A conformal image of the disc, of degree 13 and with twofold symmetry

The region is the image of |z| < 1 under f = z + z³/3 + z⁵/5 + 2z⁷/21 + z⁹/27 + z¹¹/33 + z¹³/39. Bound the lowest eigenvalue λ of the continuum −∇² with a hard wall.

Bounds are rounded outwards (lower ones down, upper ones up). Gaps and percentages come from the printed bounds.

Here f′ = 1 + z² + z⁴ + 2z⁶/3 + z⁸/3 + z¹⁰/3 + z¹²/3. As (1 − z²)f′ = 1 − z⁶/3 − z⁸/3 − z¹⁴/3 has a positive real part, f is close-to-convex and so one-to-one (Kaplan). Pulled back to the disc, with z = r exp(iθ), the problem is −∇²ψ = λ|f′|²ψ. The area is π(1 + 1/3 + 1/5 + 4/63 + 1/81 + 1/99 + 1/117) ≤ 1.62782π, so with j = 2.4048255…, Faber–Krahn gives λ ≥ j²/1.62782 ≥ 3.552. The trial state 1 − r² gives λ ≤ 1/(1/6 + 1/60 + 1/210 + 1/1134 + 1/8910 + 1/15444 + 1/24570) ≤ 5.286. The torsion function solves −∇²w₁ = |f′|² term by term:

source | term of w₁ | ∫source×w₁/π
1 | (1 − r²)/4 | 0.156822
r⁴ | (1 − r⁶)/36 | 0.028266
r⁸ | (1 − r¹⁰)/100 | 0.011781
4r¹²/9 | (1 − r¹⁴)/441 | 0.002878
r¹⁶/9 | (1 − r¹⁸)/2916 | 0.000456
r²⁰/9 | (1 − r²²)/4356 | 0.000315
r²⁴/9 | (1 − r²⁶)/6084 | 0.000230
2r² × cos 2θ | (r² − r⁴)/6 × cos 2θ | 0.022082
2r⁶ × cos 2θ | (r² − r⁸)/30 × cos 2θ | 0.009339
4r¹⁰/3 × cos 2θ | (r² − r¹²)/105 × cos 2θ | 0.003451
4r¹⁴/9 × cos 2θ | (r² − r¹⁶)/567 × cos 2θ | 0.000733
2r¹⁸/9 × cos 2θ | (r² − r²⁰)/1782 × cos 2θ | 0.000254
2r²²/9 × cos 2θ | (r² − r²⁴)/2574 × cos 2θ | 0.000187
2r⁴ × cos 4θ | (r⁴ − r⁶)/10 × cos 4θ | 0.005124
4r⁸/3 × cos 4θ | (r⁴ − r¹⁰)/63 × cos 4θ | 0.001885
2r¹²/3 × cos 4θ | (r⁴ − r¹⁴)/270 × cos 4θ | 0.000599
4r¹⁶/9 × cos 4θ | (r⁴ − r¹⁸)/693 × cos 4θ | 0.000276
2r²⁰/9 × cos 4θ | (r⁴ − r²²)/2106 × cos 4θ | 0.000101
4r⁶/3 × cos 6θ | (r⁶ − r⁸)/21 × cos 6θ | 0.000922
2r¹⁰/3 × cos 6θ | (r⁶ − r¹²)/162 × cos 6θ | 0.000293
2r¹⁴/3 × cos 6θ | (r⁶ − r¹⁶)/330 × cos 6θ | 0.000203
4r¹⁸/9 × cos 6θ | (r⁶ − r²⁰)/819 × cos 6θ | 0.000100
2r⁸/3 × cos 8θ | (r⁸ − r¹⁰)/54 × cos 8θ | 0.000149
2r¹²/3 × cos 8θ | (r⁸ − r¹⁴)/198 × cos 8θ | 0.000104
2r¹⁶/3 × cos 8θ | (r⁸ − r¹⁸)/390 × cos 8θ | 0.000076
2r¹⁰/3 × cos 10θ | (r¹⁰ − r¹²)/66 × cos 10θ | 0.000066
2r¹⁴/3 × cos 10θ | (r¹⁰ − r¹⁶)/234 × cos 10θ | 0.000048
2r¹²/3 × cos 12θ | (r¹² − r¹⁴)/78 × cos 12θ | 0.000023

The last column adds up to m₁ ≤ 0.24677. The disc with the same torsional rigidity πm₁ has a lower level (Kohler-Jobin), so λ ≥ j²/√(8m₁) ≥ 4.1160. Iterate −∇²wₙ₊₁ = |f′|²wₙ exactly, with mₙ = ∫|f′|²wₙ/π and m₀ = area/π. Then wₙ has the energy m₂ₙ₋₁/m₂ₙ, an upper bound, and the variance m₂ₙ₋₂/m₂ₙ − (m₂ₙ₋₁/m₂ₙ)². From below, Payne–Rayner's (∫ψ)² ≥ (4π/λ)∫ψ² gives λ²ⁿ⁺¹ ≥ 4/m₂ₙ, and Temple can use λ₂ ≥ 7.1, twice Faber–Krahn's bound (Krahn–Szegő).

n | m₂ₙ₋₁ | m₂ₙ | variance | Payne–Rayner | Temple | upper | Temple's gap/upper | time so far
1 | 0.2467628 | 0.04927985 | 7.958 | 4.3297 | 1.204 | 5.0074 | 76% | 8 ms
2 | 0.01017710 | 0.002118473 | 0.184 | 4.5207 | 4.723 | 4.804 | 1.7% | 60 ms
3 | 0.0004420976 | 9.234473×10⁻⁵ | 0.0211 | 4.5959 | 4.7783 | 4.7875 | 0.19% | 0.2 s

The best mixtures of the first two, three and four iterates put λ in [4.743, 4.793], [4.7832, 4.7848] and [4.784690, 4.784697]. Against the last upper bound, Faber–Krahn is 26% too low, and Kohler-Jobin 14%.